Temple and Lehmann bounds for a Jaffe halo in the p wave

In the continuum in three dimensions, H = −½∇² + V(r) (ħ = 1, unit mass), with V(r) = −2 ln(1 + 1/r). Bound the lowest level E with ℓ = 1, using N-term polynomials in r times r² e^(−0.7r) or in r² times r² e^(−0.1r²) as reduced radial functions. Errors are relative to the binding energy.

Bounds are rounded outwards (lower ones down, upper ones up), and Temple's parameter ρ is rounded down. Errors and the gap come from the printed numbers.

Temple's bound, E ≥ ⟨H⟩ − σ²/(ρ − ⟨H⟩) with σ² = ⟨H²⟩ − ⟨H⟩², follows from (H − E)(H − ρ) ≥ 0. It needs a ρ above ⟨H⟩ and no higher than the rest of this sector's spectrum. Interval arithmetic shows V ≥ −0.0278 − 1.685/r. That Coulomb potential, a constant plus ½[−b/r] with b = 3.37, adds ½[−b²/(2n + 4)²] to that constant for n nodes. It therefore has its second level at −0.0278 + ½[−(3.37/6)²] ≈ −0.1855, so take ρ = −0.186. For reference, node counting gives −0.338007288 < E < −0.338007287. The tables give the N-term Ritz upper bound, that state's variance and Temple bound, and Lehmann's lower bound. Brackets give errors from the middle of the node count's interval.

For u = r² e^(−0.7r), Hu/u = 1.4/r − 0.245 − 2 ln(1/r + 1). ⟨1/r⟩ = 7/20 = 0.35 and ⟨ln(1/r + 1)⟩ ≈ 0.290938, so ⟨H⟩ ≈ −0.336876. The square is 1.96/r² − 0.686/r + 0.060025 − 5.6 ln(1/r + 1)/r + 0.98 ln(1/r + 1) + 4 ln²(1/r + 1), so ⟨H²⟩ ≈ 0.3201333 − 0.2401000 + 0.0600250 − 0.7150729 + 0.2851193 + 0.4060679 ≈ 0.1161726 and σ² ≈ 0.002687. Temple subtracts 0.002687/0.1509 ≈ 0.01781.
With u normalized and ru added, the matrices of 1, H and H² are S ≈ [[1, 3.57143], [3.57143, 15.3061]], H ≈ [[−0.336876, −1.20092], [−1.20092, −4.57043]] and G ≈ [[0.116173, 0.394994], [0.394994, 1.51422]]. From the unrounded entries, Ritz's equation is λ² + 0.450293λ + 0.0382056 ≈ 0. Lehmann's bound, the best Temple bound in the span, is the root below ρ of det(G − ρH − λ(H − ρS)), here λ² − 0.294663λ − 0.217782 ≈ 0.
N | Ritz | its σ² | its Temple bound | Lehmann
1 | −0.3368 (0.36%) | 0.00269 | −0.355 (5.0%) | −0.355 (5.0%)
2 | −0.3368 (0.36%) | 0.00283 | −0.356 (5.3%) | −0.3421 (1.2%)
3 | −0.33771 (0.088%) | 0.001031 | −0.3446 (2.0%) | −0.3406 (0.77%)
4 | −0.337943 (0.019%) | 0.000347 | −0.3403 (0.68%) | −0.33889 (0.26%)
6 | −0.3380016 (0.0017%) | 0.0000627 | −0.33842 (0.12%) | −0.33818 (0.051%)
8 | −0.33800632 (0.00029%) | 0.0000183 | −0.33813 (0.036%) | −0.338057 (0.015%)
At N = 8 (1.4 s), the Ritz state's innermost 1% of probability carries 95% of σ², and its outermost 1% carries under 1%. The node count's ρ = −0.17 would take Lehmann's bound to −0.338051 (0.013%).

For u = r² e^(−0.1r²), Hu/u = 0.5 − 0.02r² − 2 ln(1/r + 1). ⟨r²⟩ = 25/2 = 12.5 and ⟨ln(1/r + 1)⟩ ≈ 0.285108, so ⟨H⟩ ≈ −0.320216. The square is 0.25 − 0.02r² + 0.0004r⁴ − 2 ln(1/r + 1) + 0.08r² ln(1/r + 1) + 4 ln²(1/r + 1), so ⟨H²⟩ ≈ 0.2500000 − 0.2500000 + 0.0875000 − 0.5702165 + 0.2361498 + 0.3618760 ≈ 0.1153093 and σ² ≈ 0.012771. Temple subtracts 0.012771/0.13422 ≈ 0.09515.
Adding r²u gives S ≈ [[1, 12.5], [12.5, 218.75]], H ≈ [[−0.320216, −4.02875], [−4.02875, −54.3332]] and G ≈ [[0.115309, 1.41515], [1.41515, 19.4446]]. From the unrounded entries, Ritz's equation is λ² + 0.378591λ + 0.0186816 ≈ 0. Lehmann's is λ² + 0.237655λ − 0.0721789 ≈ 0.
N | Ritz | its σ² | its Temple bound | Lehmann
1 | −0.320 (5.3%) | 0.0128 | −0.416 (23%) | −0.416 (23%)
2 | −0.320 (5.3%) | 0.0126 | −0.415 (23%) | −0.413 (22%)
3 | −0.3337 (1.3%) | 0.00667 | −0.379 (12%) | −0.369 (9.2%)
4 | −0.3340 (1.2%) | 0.00641 | −0.378 (12%) | −0.369 (9.2%)
6 | −0.3365 (0.45%) | 0.00392 | −0.363 (7.4%) | −0.356 (5.3%)
8 | −0.33731 (0.21%) | 0.00262 | −0.355 (5.0%) | −0.351 (3.8%)
At N = 8 (1.2 s), the Ritz state's innermost 1% of probability carries 64% of σ², and its outermost 1% carries 3%.

With ρ = −0.186, the tables give at best −0.338057 ≤ E ≤ −0.33800632, a gap of 0.015%.